Is ZnI₂ linear or bent?

Let ρ be the departure of the I–Zn–I angle of ZnI₂ from 180°, in radians, and model the bend as motion in a whole plane with radius ρ. In cm⁻¹,

H = −0.217∇² + V, V = 4924ρ² + 113ρ⁴.

V was fitted to MP2/def2-TZVPP energies along a relaxed scan to ρ = 0.8 (rms error 1 cm⁻¹), and K = 0.217 comes from the mass-weighted length of that path's inner part; the rounded numbers define H. Its levels E(n, ℓ) have n radial nodes and angular momentum ℓ. Bound γ = 1 − 4[E(0,1) − E(0,0)]/[E(1,0) − E(0,0)], which is −1 for a harmonic linear molecule and +1 for a rigidly bent one. All claims are about this model, not about experiment.

Bounds, including derived ones, are rounded outwards (lower ones down, upper ones up). Slacks come from the printed numbers.

V is lowest at 180°, with harmonic quantum 2√(0.217·4924) = 65.38. Put t = ρ². The uncertainty relation in sector ℓ is ⟨−∇²⟩⟨t⟩ ≥ (ℓ + 1)², so a line under V(t) gives a bound. V exceeds its tangent at t = b by 113(t − b)². For ℓ = 0, b = 0.007 gives −0.00554 + 2√(0.217·4925.582), so E(0,0) ≥ 65.3810. For ℓ = 1, b = 0.01 gives −0.0113 + 4√(0.217·4926.26), so E(0,1) ≥ 130.770. For ℓ = 2, b = 0.02 gives −0.0452 + 6√(0.217·4928.52), so E(0,2) ≥ 196.173.

From above, the radial function ρ^p exp(−kt) has ⟨tʲ⟩ = (p + 1)…(p + j)/(2k)ʲ and kinetic energy 2Kk(1 + ℓ²/p), or 2Kk at ℓ = 0. For ℓ = 0, p = 0 and k = 75.3 give kinetic energy 32.68020 and ⟨V⟩ = 32.69588 + 0.00996, so E(0,0) ≤ 65.3861. For ℓ = 1, p = 1 and k = 75.4 give kinetic energy 65.44720 and ⟨V⟩ = 65.30504 + 0.02981, so E(0,1) ≤ 130.7821. For ℓ = 2, p = 2 and k = 75.4 give kinetic energy 98.17080 and ⟨V⟩ = 97.95756 + 0.05963, so E(0,2) ≤ 196.1880.

Barta's bound, the least local energy Hψ/ψ of a nodeless radial function, can follow the shape of V. The function exp(−75.53847t)(1 + 4.27t)^0.049 has local energy

(65.3858 + 558.484t + 1179.17t² + 438.81t³ + 2060.32t⁴)/(1 + 4.27t)²,

which dips to 65.38578 at t = 0 and 65.38577 at t = 0.014. The table gives its minimum, checked by Sturm's theorem, and each bound's slack, which is its distance to the opposite bound in the last row of the final table, relative to the zero-point energy 65.39.

ℓ | Barta's function | bound | slack | slack of the tangent | slack from above
0 | exp(−75.53847t)(1 + 4.27t)^0.049 | 65.3857 | 0.00052% | 0.0077% | 9.6×10⁻⁵%
1 | ρ exp(−75.73282t)(1 + 2.21t)^0.18 | 130.7815 | 0.00081% | 0.018% | 0.00012%
2 | ρ² exp(−75.89494t)(1 + 1.63t)^0.34 | 196.1872 | 0.0012% | 0.023% | 6.1×10⁻⁵%

E(1,0) has a node, so Barta's bound does not reach it. Write V = −0.123057 + 4931.458ρ² + 113(ρ² − 0.033)², and replace the square of R = ρ² − 0.033 by RPR ≤ R², where P projects on N states of the oscillator in front, as Bazley and Fox do. That lowers every level and leaves a finite matrix. With Ritz values from above, in N + 1 states:

N | E(0,0) | E(0,1) | E(0,2) | E(1,0) | γ | time
1 | [65.3810, 65.3861] | [130.7720, 130.7821] | [196.173, 196.188] | [196.158, 196.198] | [−1.0005, −0.9993] | 10 ms
2 | [65.386037, 65.386038] | [130.78202, 130.78203] | [196.18796, 196.18797] | [196.178, 196.198] | [−1.00001, −0.99969] | 10 ms
3 | [65.386037, 65.386038] | [130.78202, 130.78203] | [196.18796, 196.18797] | [196.19791, 196.19792] | [−0.999696, −0.999695] | 10 ms

So in this model ZnI₂ is close to the linear limit. E(1,0) − E(0,2), which is zero for an oscillator, lies in [0.009940, 0.009960]; first order in 113ρ⁴ gives 2·113·0.217/4924 = 0.00996.

Gaps and ratios use the printed bounds unless stated. Intermediate decimals and uncertified values are each rounded from full precision. The verdict uses the row N = 3.